Bounds on the lowest ²Σ⁺ and ⁴Σ⁺ levels of three electrons on three charges 3/2 (line with spacings R and 3R/2, R = 2 bohr)

Three electrons move in the continuum around fixed point charges: X(1), X(2) and X(3) lie on a line in that order, with spacings R and 3R/2, where R = 2. In atomic units Ĥ = h₁ + h₂ + h₃ + 1/r₁₂ + 1/r₁₃ + 1/r₂₃, with h = −∇²/2 − (3/2)/r_X(1) − (3/2)/r_X(2) − (3/2)/r_X(3). Energies omit the Coulomb energy among the centres, (9/4)/2 + (9/4)/3 + (9/4)/5 = 2.325. The point group is C∞v, of whose rotations about the z axis only multiples of 45° are used to sort the states. In each of the sectors ²Σ⁺ (totally symmetric) and ⁴Σ⁺, the levels are E₀ ≤ E₁ ≤ …, with each multiplet counted once. Enclose E₀.

Bounds are rounded outwards (lower ones and ρ down, upper ones up). Percentage gaps come from the printed numbers.

The simplest bound unites the centres. With the hydrogen-like g_A = −∇²/2 − 4.5/r_A, h = (1/3)g_X(1) + (1/3)g_X(2) + (1/3)g_X(3), so dropping the repulsion and filling each g's shells gives at least −22.78125 for doublets (1s² 2s) and −15.1875 for quartets (1s 2s 2p). The states of h below −0.64 are counted by the eigenvalues above 1 of its Birman–Schwinger kernel. Expanding that in 1155 Sturmians, with a bound on the rest, shows that eigenvalue number 18 is at most 0.974, so there are only 17: 7×σ + 4×π + δ. Gaussian orbitals |i⟩ approximate those, and 5×σ + 3×π + δ more allow for correlation. Bounds on their residuals prove h ≥ Σ eᵢ|i⟩⟨i| − 0.64(1 − P), where P projects on all 30. These are the main ones used below, with their radius about the centre of charge, their mean inverse distance from each kind of centre (which shows where they sit) and their e:

orbital | √⟨r²⟩ | ⟨1/r_X(1)⟩ | ⟨1/r_X(2)⟩ | ⟨1/r_X(3)⟩ | e
1σ | 1.58 | 0.82 | 1.25 | 0.29 | −2.4620
2σ | 2.37 | 0.93 | 0.64 | 0.64 | −2.0146
3σ | 2.62 | 0.55 | 0.59 | 1.11 | −1.8869
1π | 2.44 | 0.43 | 0.54 | 0.29 | −1.2549
4σ | 2.9 | 0.34 | 0.54 | 0.46 | −1.0876
5σ | 3.1 | 0.46 | 0.45 | 0.35 | −0.9577
1δ | 3.7 | 0.28 | 0.33 | 0.24 | −0.7847

Without repulsion a configuration has its bare energy, the sum of its e. Bazley's projection restores part of the repulsion: by Cauchy–Schwarz, 1/r₁₂ is at least the operator that is (Q r₁₂ Q)⁻¹ on a set Q of orbital pairs and 0 elsewhere. One use of it is to split Ĥ into pairs, as half the sum of hᵢ + hⱼ + 2/rᵢⱼ. Each term is then above −3.862 (³Σ⁺) as a triplet and −3.875 (¹Σ⁺) as a singlet. That gives (3/4)(−3.862 − 3.875) ≥ −5.803 for doublets, which have on average 3/2 pairs of each kind, and (3/2)(−3.862) ≥ −5.793 for quartets, whose three pairs are all triplets. With the three projected repulsions kept together, a state with an electron outside P is only known to lie above the other two electrons' bound plus that electron's −0.64. That is a ceiling on the bounds, at −4.266 − 0.64 = −4.906 for doublets and −4.135 − 0.64 = −4.775 for quartets. With all pairs in Q, the sectors with the lowest bounds are:

sector | lowest configuration | bare | configurations | E₀ ≥
²Σ⁺ | (1σ)² 2σ | −2.4620 − 2.4620 − 2.0146 = −6.9386 | 1306 | −5.630
²Π | (1σ)² 1π | −2.4620 − 2.4620 − 1.2549 = −6.1789 | 1743 | ceiling
²Δ | (1σ)² 1δ | −2.4620 − 2.4620 − 0.7847 = −5.7087 | 1082 | ceiling
²Σ⁻ | 1σ (1π)² | −2.4620 − 1.2549 − 1.2549 = −4.9718 | 734 | ceiling
⁴Σ⁺ | 1σ 2σ 3σ | −2.4620 − 2.0146 − 1.8869 = −6.3635 | 526 | −5.354
⁴Π | 1σ 2σ 1π | −2.4620 − 2.0146 − 1.2549 = −5.7315 | 805 | ceiling
⁴Δ | 1σ 2σ 1δ | −2.4620 − 2.0146 − 0.7847 = −5.2613 | 484 | ceiling
⁴Σ⁻ | 1σ (1π)² | −2.4620 − 1.2549 − 1.2549 = −4.9718 | 414 | ceiling

The next bare energies in ²Σ⁺ are (1σ)² 3σ at −6.8109, 1σ (2σ)² at −6.4912 and 1σ 2σ 3σ at −6.3635. The next bare energies in ⁴Σ⁺ are 1σ 2σ 4σ at −5.5642, 1σ 3σ 4σ at −5.4365 and 1σ 2σ 5σ at −5.4343. With Q limited to pairs of the lowest orbitals (20 s in all), the ceiling and the first two levels' bounds are:

orbitals | ²Σ⁺ ceiling | E₀ ≥ | E₁ ≥ | ⁴Σ⁺ ceiling | E₀ ≥ | E₁ ≥
2 | −4.989 | −6.236 | −6.197 | −4.989 | −6.013 | −5.437
3 | −4.945 | −5.688 | −5.444 | −4.784 | −5.409 | −5.232
5 | −4.941 | −5.685 | −5.444 | −4.784 | −5.409 | −5.232
8 | −4.931 | −5.671 | −5.434 | −4.782 | −5.396 | −5.099
11 | −4.929 | −5.662 | −5.418 | −4.779 | −5.379 | ceiling
17 | −4.928 | −5.661 | −5.417 | −4.779 | −5.379 | ceiling
23 | −4.917 | −5.646 | −5.407 | −4.777 | −5.370 | ceiling
30 | −4.906 | −5.630 | −5.392 | −4.775 | −5.354 | ceiling

For a normalized ψ of K symmetrized correlated Gaussians, λ = ⟨Ĥ⟩ is an upper bound and r = (Ĥ − λ)ψ is the residual. If λ < ρ ≤ E₁, then (Ĥ − E₀)(Ĥ − ρ) ≥ 0, which gives Temple's E₀ ≥ λ − ‖r‖²/(ρ − λ). Even with half its kinetic energy, h is certified to stay above −4. So with T the electrons' kinetic energy and any s > 0, Ĥ + c ≥ (T + s)/2 for c = 12 + s/2. Dividing the product by Ĥ + c discounts the residual's short wavelengths, and gives the weighted bound E₀ ≥ λ − μ(ρ + c)/(ρ − λ) for a certified μ ≥ 2⟨r|(T + s)⁻¹|r⟩. Both norms are rounded up far enough to cover the rounding of λ.

²Σ⁺ has ρ = −5.392, s = 2 and c = 13:

K | λ | ‖r‖² | μ | Temple's bound | weighted bound | seconds
4 | −5.454 | 4.18 | 0.221 | −72.9 | −32.573 | 0.4
8 | −5.537 | 3.31 | 0.109 | −28.4 | −11.257 | 0.8
16 | −5.577 | 2.47 | 0.0454 | −19.0 | −7.445 | 1.9
32 | −5.594 | 1.45 | 0.0159 | −12.78 | −6.193 | 4.9
64 | −5.600 | 0.959 | 0.00547 | −10.22 | −5.801 | 13
128 | −5.6027 | 0.520 | 0.00156 | −8.08 | −5.6591 | 48
256 | −5.6033 | 0.277 | 0.000346 | −6.92 | −5.6158 | 170

In the last row ρ − λ = 0.2113, so the weighted bound subtracts 0.000346·7.608/0.2113 ≤ 0.0125.

⁴Σ⁺ has ρ = −4.775, s = 2 and c = 13:

K | λ | ‖r‖² | μ | Temple's bound | weighted bound | seconds
4 | −5.227 | 4.57 | 0.189 | −15.4 | −8.667 | 0.3
8 | −5.295 | 3.22 | 0.0744 | −11.49 | −6.472 | 0.7
16 | −5.326 | 2.22 | 0.0310 | −9.36 | −5.789 | 1.6
32 | −5.337 | 1.51 | 0.00990 | −8.03 | −5.482 | 4.4
64 | −5.3416 | 0.734 | 0.00223 | −6.64 | −5.3740 | 13
128 | −5.34255 | 0.393 | 0.000521 | −6.036 | −5.35011 | 45
256 | −5.34274 | 0.199 | 0.000101 | −5.694 | −5.34421 | 180

In the last row ρ − λ = 0.56774, so the weighted bound subtracts 0.000101·8.225/0.56774 ≤ 0.00147.

Here are the lower bounds together. In brackets is each one's gap to the best upper bound, relative to the ionization energy (the ion's ground energy, from a separate trial function, less this level's upper bound: −4.246 + 5.603 = 1.357 for ²Σ⁺) and the mean electron repulsion (0.991 for ⁴Σ⁺).

method | ²Σ⁺ | ⁴Σ⁺
united centres | −22.782 (1266%) | −15.188 (993%)
bare | −6.9386 (98%) | −6.3635 (103%)
pairs | −5.803 (15%) | −5.793 (45%)
Bazley, 30 orbitals | −5.630 (2.0%) | −5.354 (1.1%)
Temple | −6.92 (97%) | −5.694 (35%)
weighted | −5.6158 (0.92%) | −5.34421 (0.15%)
E₀ ∈ | [−5.6158, −5.6033] | [−5.34421, −5.34274]

⁴Σ⁺ − ²Σ⁺ is in [0.25909, 0.27306], and the first row whose bound on ⁴Σ⁺ proves that order is "Bazley, 30 orbitals". Adding 2.325 for the centres puts ²Σ⁺ above −3.291, at least 0.084 above separated centres with one 1s electron on a charge 3/2, one 1s electron on another charge 3/2 and one 1s electron on another charge 3/2 (−9/8 − 9/8 − 9/8 = −3.375). Adding 2.325 for the centres puts ⁴Σ⁺ above −3.020, at least 0.355 above separated centres with one 1s electron on a charge 3/2, one 1s electron on another charge 3/2 and one 1s electron on another charge 3/2. The lowest doublet is ²Σ⁺, as the same methods give at least −4.906 in every other sector. The lowest quartet is ⁴Σ⁺, as the same methods give at least −4.775 in every other sector. The last trial functions have these means, which are not bounds (Σ runs over the electrons or their pairs, and equivalent centres are averaged):

state | kinetic energy | r₁₂ | Σ1/rᵢⱼ | Σ1/r_X(1) | Σ1/r_X(2) | Σ1/r_X(3)
²Σ⁺ | 3.101 | 3.42 | 1.139 | 2.157 | 2.386 | 2.020
⁴Σ⁺ | 3.724 | 3.61 | 0.991 | 2.250 | 2.399 | 2.055